Casimir inequalities for a spin-(½, ½, 2, ½) Heisenberg strip with four sites, two triangles and one pendant spin per cell

Each cell n ∈ ℤ has spins aₙ, bₙ, cₙ and dₙ of lengths ½, ½, 2 and ½ (ħ = 1), and

H = Σₙ [2 (aₙ·bₙ + bₙ·cₙ + dₙ·dₙ₊₁) + aₙ·dₙ + dₙ·aₙ₊₁ + aₙ·aₙ₊₁].

Bound the ground-state energy per cell, e, in exact rationals by adding angular momenta.

Bounds and percentage ranges are rounded outwards (lower ends down, upper ends up), but a fraction's decimal after ≈ is rounded to the nearest. The gap and percentages come from the printed bounds.

Averaged over n, let x = ⟨aₙ·bₙ⟩, y = ⟨aₙ·dₙ + dₙ·aₙ₊₁⟩/2, z = ⟨aₙ·aₙ₊₁⟩, u = ⟨bₙ·cₙ⟩ and v = ⟨dₙ·dₙ₊₁⟩, so that e = 2x + 2y + z + 2u + 2v. A block here is two groups of spins, with one coupling inside each and one between them. The pairs in a group of total length A add up to [A(A + 1) − Σs(s + 1)]/2, and groups of lengths A ≥ B have a scalar product in [−B(A + 1), AB]. A block's lowest level, averaged over its images under the lattice's symmetries, is a linear inequality on the means, and a linear program combines these.

Single bonds give x ≥ −3/4, y ≥ −3/4, z ≥ −3/4, u ≥ −3/2 and v ≥ −3/4, so e ≥ −3/2 − 3/2 − 3/4 − 3 − 3/2 = −33/4 = −8.25.

Blocks of three spins:
- b₁·(a₁ + c₁) ≥ −½×(5/2 + 1), so x + u ≥ −7/4 (the last optimum had −9/4).
- (d₁ + a₂ + d₂)² ≥ 3/4 (spin ½ or more) puts its three pairs' sum at or above (3/4 − 3×3/4)/2, so 2y + v ≥ −3/4 (was −9/4).
- a₂·(a₁ + a₃) ≥ −½×(1 + 1), so z ≥ −1/2 (was −3/4).
- d₂·(d₁ + d₃) ≥ −½×(1 + 1), so v ≥ −1/2 (was −3/4).
Then e = 2(x + u) + (2y + v) + z + v ≥ −7/2 − 3/4 − 1/2 − 1/2 = −21/4 = −5.25. An optimal point is x = −1/4, y = −1/8, z = −1/2, u = −3/2, v = −1/2. Such blocks of four, five or six gain nothing in x, y, z, u and v alone.

Bring in the uncoupled p = ⟨aₙ·dₙ₊₁ + dₙ·aₙ₊₂⟩/2 and q = ⟨dₙ·dₙ₊₂⟩, which must cancel in the end:
- With d₁ + a₂ + a₃ + d₃ of length 0, 1 or 2, 4 d₂·(d₁ + a₂ + a₃ + d₃) + d₁·a₂ + d₁·a₃ + d₁·d₃ + a₂·a₃ + a₂·d₃ + a₃·d₃ is at least 0 − 3/2 = −3/2, −4 − 1/2 = −9/2 or −6 + 3/2 = −9/2, so 10y + z + 8v + 2p + q ≥ −9/2.
- With d₁ + a₂ of length 0 or 1, −2 d₃·(d₁ + a₂) + d₁·a₂ is at least 0 − 3/4 = −3/4 or −1 + 1/4 = −3/4, so y − 2p − 2q ≥ −3/4.
- (d₁ + d₂ + d₃)² ≥ 3/4 (spin ½ or more) puts its three pairs' sum at or above (3/4 − 3×3/4)/2, so 2v + q ≥ −3/4.
Then e = 2(x + u) + (2/11)(10y + z + 8v + 2p + q) + (2/11)(y − 2p − 2q) + (9/11)z + (2/11)v + (2/11)(2v + q) ≥ −7/2 − 9/11 − 3/22 − 9/22 − 1/11 − 3/22 = −56/11 ≈ −5.0909. An optimal point is x = −1/4, y = −1/22, z = −1/2, u = −3/2, v = −1/2, p = 9/88, q = 1/4.

All two-group blocks of up to six among nine consecutive spins (ordered a₁, b₁, c₁, d₁, a₂, …), with 23 unknowns, give e ≥ −5.0859 from 19 inequalities, a separate certificate that is not printed. The uncoupled p and q were picked with hindsight, by trying subsets of the means in this program's certificate.

From above, take products of blocks in which two groups at full length are coupled to their least total spin. The projection theorem gives the moments, and a bond between blocks has their product. Periods of 1 and 2 cells were searched.
- Single spins, repeated every two cells: point a₁, c₁, b₂, d₂ up and b₁, d₁, a₂, c₂ down. Then x = −1/4, y = (2×1/4 − 2×1/4)/4 = 0, z = −1/4, u = −1 and v = −1/4, so e ≤ −13/4 = −3.25.
- Pairs, repeated every two cells: couple c₁ with b₁ to total spin 3/2, pointing up, so that ⟨b₁·c₁⟩ = −3/2, ⟨cᶻ₁⟩ = 9/5 and ⟨bᶻ₁⟩ = −3/10; likewise c₂ with b₂, pointing down; couple d₁ with d₂ to a singlet, so that ⟨d₁·d₂⟩ = −3/4; point a₁ up and a₂ down. Then x = −3/20, y = 0, z = −1/4, u = −3/2 and v = (−3/4 + 0)/2 = −3/8, so e ≤ −43/10 = −4.3.
- Up to five spins, repeated every two cells: couple a₁ + c₁ (spin 5/2) with b₁ to total spin 2, pointing up, so that ⟨a₁·b₁⟩ = −7/20, ⟨b₁·c₁⟩ = −7/5, ⟨aᶻ₁⟩ = 7/15, ⟨cᶻ₁⟩ = 28/15 and ⟨bᶻ₁⟩ = −1/3; likewise a₂ + c₂ with b₂, pointing down; couple d₁ with d₂ to a singlet, so that ⟨d₁·d₂⟩ = −3/4. Then x = −7/20, y = 0, z = −49/225, u = −7/5 and v = (−3/4 + 0)/2 = −3/8, so e ≤ −4021/900 ≈ −4.4678.

Numerically, weighted clusters of 10 spins certify e ≥ −4.923 (0.5 s for the best cluster tried), and a matrix-product state of bond dimension 32 certifies e ≤ −4.733 (2 s). The gap between the rational bounds −5.0859 (from all two-group blocks) and −4021/900 is 0.618, about 13% of |e| ≈ 4.733. By the numerical bounds, the rational lower bound's own error is 26 to 58% of that gap.

The matrix-product state has x = −0.294, y = −0.032, z = −0.353, u = −1.432, v = −0.432, p = 0.035 and q = 0.172 (uncertified). Its excess over −56/11, which includes its own error, is the sum of each inequality's slack times its multiplier:

inequality | slack | multiplier | product
x + u ≥ −7/4 | 0.024 | 2 | 0.048
10y + z + 8v + 2p + q ≥ −9/2 | 0.613 | 2/11 | 0.111
y − 2p − 2q ≥ −3/4 | 0.304 | 2/11 | 0.055
z ≥ −1/2 | 0.147 | 9/11 | 0.120
v ≥ −1/2 | 0.068 | 2/11 | 0.012
2v + q ≥ −3/4 | 0.058 | 2/11 | 0.011

These products, from the rounded means, add up to 0.357.